Blume–Emery–Griffiths model on the NbO net, with J₁, J₂, J₃, K₁, h and D

The infinite NbO net consists of the integer points (x, y, z) with one or two odd coordinates, with metric R² = x² + y² + z². Each site has a spin S = 0 or ±1, and H = Σ J SᵢSⱼ + Σ K Sᵢ²Sⱼ² + Σ D Sᵢ² − Σ h Sᵢ, counting each pair once, with couplings labelled by symmetry class.

class | R² | example | pairs per site
1 | 1 | (1,0,0) to (1,1,0) | 2
2 | 2 | (1,0,0) to (0,1,0) | 4
3 | 3 | (1,1,0) to (0,0,1) | 4

Bound the ground-state energy per site, E₀, for (J₁, J₂, J₃, K₁, h, D) = (3, 2, 2, 2, 9, −1), (10, 2, 2, 7, 94, 10), (4, 2, 2, 2, 3, 1) and (6, 2, 1, −1, 25, 9).

With spatial averages M = ⟨S⟩, Q = ⟨S²⟩, C = ⟨SᵢSⱼ⟩ and X = ⟨Sᵢ²Sⱼ²⟩, the energy per site is E = 2J₁C₁ + 4J₂C₂ + 4J₃C₃ + 2K₁X₁ − hM + DQ. An inequality that holds in every state of a small cluster can be averaged over all the cluster's symmetry images. That makes it a linear constraint on these moments in any configuration, periodic or not. Below, a, b, c, … are the values on a cluster's sites, in order, and brackets give the classes of their pairs. Each step adds a constraint that the last optimum violates, and minimizes E again. The steps were picked from a wider search, with the final certificate known.

For (3, 2, 2, 2, 9, −1), E = −9M − Q + 6C₁ + 8C₂ + 8C₃ + 4X₁. Term by term, E ≥ −32 at the moments (M, Q, C₁, C₂, C₃, X₁) = (1, 1, −1, −1, −1, 0).
On the pair a (1,1,0), b (0,0,1) [in class 3], the integer N = a+b has ⟨N⟩ = 2M and ⟨N²⟩ = 2Q + 2C₃, so N(N−1) ≥ 0 gives L₁ = −M + Q + C₃ ≥ 0. It was −1 at the last optimum; now linear programming gives E ≥ −24 at (1, 1, −1, −1, 0, 0).
On (1,0,0), (1,1,0) [in class 1], (a+b)(a+b−1) ≥ 0 gives L₂ = −M + Q + C₁ ≥ 0. It was −1; now E ≥ −23 at (0, 1, −1, −1, −1, 0).
On the sites of L₂, −a² − b² + a²b² ≥ −1 in all 3² states, so L₃ = 1 − 2Q + X₁ ≥ 0. It was −1; now E ≥ −19 at (0, 1, −1, −1, −1, 1).
On the equilateral triangle a (1,0,0), b (0,1,0), c (0,0,1) [all pairs in class 2], ab + ac + bc ≥ −1 in all 3³ states, so L₄ = 1 + 3C₂ ≥ 0. It was −2; now E ≥ −41/3 at (0, 1, −1, −1/3, −1, 1).
On the rectangle a (0,1,0), b (1,1,0), c (0,0,1), d (1,0,1) [ab, cd in class 1; ac, bd in 2; ad, bc in 3], N = a+b+c+d has ⟨N⟩ = 4M and ⟨N²⟩ = 4Q + 4C₁ + 4C₂ + 4C₃, so N(N−1) ≥ 0 gives L₅ = −M + Q + C₁ + C₂ + C₃ ≥ 0. It was −4/3; now E ≥ −20/3 at (1, 1, 1/3, −1/3, 0, 1).
On the sites of L₁, −a − b + ab ≥ −1 in all 3² states, so L₆ = 1 − 2M + C₃ ≥ 0. It was −1; now E ≥ −17/3 at (1/2, 1/2, 1/3, −1/3, 0, 0).
The certificate is E + 17/3 = L₁ + 4L₃ + (2/3)L₄ + 6L₅ + L₆, in which no term is negative. From above, a search of periodic cells suggests S = −1 where x ≡ 0 mod 2; otherwise S = +1 (6-site cell). Per cell SᵢSⱼ sums to 4 over 12, −8 over 24 and −24 over 24 pairs, and the moments are (0, 1, 1/3, −1/3, −1, 1), so E₀ = −17/3.
Relative to the ordering energy (a uniformly random configuration’s energy minus this one’s), 10/9 + 17/3 = 61/9, the gap went 389%, 270%, 256%, 197%, 118%, 15%, 0, and dropping one constraint reopens it to 7.4% (L₁), 59% (L₃), 20% (L₄), 118% (L₅) or 15% (L₆). In this structure (0,0,1) and its periodic copies can each change at no cost, and no two share a term, so the residual entropy is at least (1/6) ln 2 per site.

For (10, 2, 2, 7, 94, 10), E = −94M + 10Q + 20C₁ + 8C₂ + 8C₃ + 14X₁. With L₁ to L₆, E ≥ −221/3 at (1, 1/2, 1/2, −1/3, 1, 0).
On (1,0,0), (a)(a−1) ≥ 0 gives L₇ = −M + Q ≥ 0. It was −1/2; now E ≥ −194/3 at (1, 1, 0, −1/3, 1, 1).
On the sites of L₂, (a+b−1)(a+b−2) ≥ 0 gives L₈ = 1 − 3M + Q + C₁ ≥ 0. It was −1; now E ≥ −134/3 at (1, 1, 1, −1/3, 1, 1).
On (1,0,0), (0,1,0) [in class 2], (a+b−1)(a+b−2) ≥ 0 gives L₉ = 1 − 3M + Q + C₂ ≥ 0. It was −4/3; now E ≥ −42 at (1/2, 1/2, 0, 0, 0, 0).
On (1,0,0), (1,1,0), (0,0,1) [ab in 1; ac in 2; bc in 3], (a+b+c−1)(a+b+c−2) ≥ 0 gives L₁₀ = 2 − 9M + 3Q + 2C₁ + 2C₂ + 2C₃ ≥ 0. It was −1; now E ≥ −118/3 at (2/3, 2/3, 1/3, 1/3, 1/3, 1/3).
On the tetrahedron a (1,0,0), b (0,1,0), c (1,1,0), d (1,0,1) [ac, ad, bc in 1; ab, cd in 2; bd in 3], N = a+b+c+d has ⟨N⟩ = 4M and ⟨N²⟩ = 4Q + 6C₁ + 4C₂ + 2C₃, so (N−2)(N−3) ≥ 0 gives L₁₁ = 3 − 10M + 2Q + 3C₁ + 2C₂ + C₃ ≥ 0. It was −1/3; now E ≥ −38 at (3/4, 3/4, 1/2, 1/2, 1/2, 1/2).
The certificate is E + 38 = 14L₃ + 4L₆ + 22L₇ + 8L₈ + 4L₁₁. Take S = +1 where x + y + z ≡ 0 mod 2; otherwise S = 0 (6-site cell). Per cell SᵢSⱼ sums to 0 over 12, 12 over 24 and 0 over 24 pairs, and the moments are (1/2, 1/2, 0, 1/2, 0, 0), so E₀ = −38.
Relative to the ordering energy, 116/9 + 38 = 458/9, the gap went 70%, 52%, 13%, 7.9%, 2.6%, 0, and dropping one constraint reopens it to 21% (L₃), 7.9% (L₆), 6.2% (L₇), 5.2% (L₈) or 2.6% (L₁₁). The simpler choice of S = 0 where x + y ≡ 0 mod 2; otherwise S = +1 (3-site cell) has moments (2/3, 2/3, 1/3, 1/3, 2/3, 1/3), so the certificate's nonzero term is L₆ = 1/3, and it lies 4·(1/3) = 4/3 above the lower bound.

For (4, 2, 2, 2, 3, 1), E = −3M + Q + 8C₁ + 8C₂ + 8C₃ + 4X₁. With L₁ to L₁₁, E ≥ −17/2 at (−1, 1/2, −1, −1/3, −1/6, 0).
On the sites of L₂, ab + a²b² ≥ 0 in all 3² states, so L₁₂ = C₁ + X₁ ≥ 0. It was −1; now E ≥ −25/3 at (−1, 2/3, −1/3, −1/3, −1, 1/3).
On the sites of L₁, (a+b)(a+b+1) ≥ 0 gives L₁₃ = M + Q + C₃ ≥ 0. It was −4/3; now E ≥ −19/3 at (−2/3, 1, −1, −1/3, −1/3, 1).
On the sites of L₁₀, (a+b+c)(a+b+c+1) ≥ 0 gives L₁₄ = 3M + 3Q + 2C₁ + 2C₂ + 2C₃ ≥ 0. It was −7/3; now E ≥ −4 at (−1/10, 1/2, 0, −1/3, −4/15, 0).
On the octahedron a (1,0,0), b (0,1,0), c (1,1,0), d (0,0,1), e (1,0,1), f (0,1,1) [ac, ae, bc, bf, de, df in 1; ab, ad, bd, ce, cf, ef in 2; af, be, cd in 3], N = a+b+c+d+e+f has ⟨N⟩ = 6M and ⟨N²⟩ = 6Q + 12C₁ + 12C₂ + 6C₃, so N(N−1) ≥ 0 gives L₁₅ = −M + Q + 2C₁ + 2C₂ + C₃ ≥ 0. It was −1/3; now E ≥ −7/2 at (0, 1/2, 0, 0, −1/2, 0).
On the tetrahedron a (1,0,0), b (0,1,0), c (1,1,0), d (1,0,1) [ac, ad, bc in 1; bd in 3], −a² − c² + bd + a²c² + a²d² + b²c² ≥ −1 in all 3⁴ states, so L₁₆ = 1 − 2Q + C₃ + 3X₁ ≥ 0. It was −1/2; now E ≥ −10/3 at (0, 2/3, −1/3, 1/3, −2/3, 1/3).
The certificate is E + 10/3 = (4/3)L₁ + 3L₃ + (7/3)L₁₃ + 4L₁₅ + (1/3)L₁₆. Take S = −1 at (0,0,1), (1,0,1); S = +1 at (0,1,0), (1,1,0); otherwise S = 0, with periods (2,0,0), (0,2,0), (0,0,2) (6-site cell). Per cell SᵢSⱼ sums to 4 over 12, −8 over 24 and −16 over 24 pairs, and the moments are (0, 2/3, 1/3, −1/3, −2/3, 1/3), so E₀ = −10/3.
Relative to the ordering energy, 22/9 + 10/3 = 52/9, the gap went 89%, 87%, 52%, 12%, 2.9%, 0, and dropping one constraint reopens it to 17% (L₃), 12% (L₁₃), 12% (L₁₅) or 2.9% (L₁₆). Dropping just L₁ costs nothing. The simpler choice of S = 0 everywhere has moments (0, 0, 0, 0, 0, 0), so the certificate's nonzero terms are L₃ = 1 and L₁₆ = 1, and it lies 3·1 + (1/3)·1 = 10/3 above the lower bound.

For (6, 2, 1, −1, 25, 9), E = −25M + 9Q + 12C₁ + 8C₂ + 4C₃ − 2X₁. With L₁ to L₁₆, E ≥ −8 at (3/8, 3/8, 0, −1/4, 1/2, 1).
On the sites of L₉, (a+b)(a+b−1) ≥ 0 gives L₁₇ = −M + Q + C₂ ≥ 0. It was −1/4; now E ≥ −159/20 at (3/8, 17/40, −1/20, −1/20, 3/20, 1).
On the sites of L₂, −a − b + a² + b² + ab − a²b² ≥ 0 in all 3² states, so L₁₈ = −2M + 2Q + C₁ − X₁ ≥ 0. It was −19/20; now E ≥ −46/7 at (3/7, 1, −1/7, −1/3, 8/21, 1).
On the sites of L₁₅, N = a+b+c+d+e+f has ⟨N⟩ = 6M and ⟨N²⟩ = 6Q + 12C₁ + 12C₂ + 6C₃, so (N−2)(N−3) ≥ 0 gives L₁₉ = 1 − 5M + Q + 2C₁ + 2C₂ + C₃ ≥ 0. It was −5/7; now E ≥ −9/2 at (1/4, 3/4, −1/2, −1/4, 1, 1/2).
On the sites of L₁₅, N = a+b+c+d+e+f has ⟨N⟩ = 6M and ⟨N²⟩ = 6Q + 12C₁ + 12C₂ + 6C₃, so (N−1)(N−2) ≥ 0 gives L₂₀ = 1 − 9M + 3Q + 6C₁ + 6C₂ + 3C₃ ≥ 0. It was −1/2; now E ≥ −13/3 at (1/3, 2/3, −1/3, −1/6, 1, 1/3).
The certificate is E + 13/3 = L₃ + (1/2)L₁₂ + (7/2)L₁₈ + 3L₁₉ + (1/3)L₂₀. Take S = −1 at (0,0,1); S = 0 at (1,0,0), (0,1,0); otherwise S = +1, with periods (2,0,0), (0,2,0), (0,0,2) (6-site cell). Per cell SᵢSⱼ sums to −4 over 12, 12 over 24 and −8 over 24 pairs, and the moments are (1/3, 2/3, −1/3, 1/2, −1/3, 1/3), so E₀ = −13/3.
Relative to the ordering energy, 46/9 + 13/3 = 85/9, the gap went 39%, 38%, 24%, 1.8%, 0, and dropping one constraint reopens it to 3.5% (L₃), 18% (L₁₈), 7.1% (L₁₉) or 1.8% (L₂₀). Dropping just L₁₂ costs nothing. The simpler choice of S = +1 where y + z ≡ 0 mod 2; otherwise S = 0 (3-site cell) has moments (1/3, 1/3, 0, 0, 1/3, 0), so the certificate's nonzero term is L₃ = 1/3, and it lies 1/3 above the lower bound.

The searches whose results were kept took 0.5 s.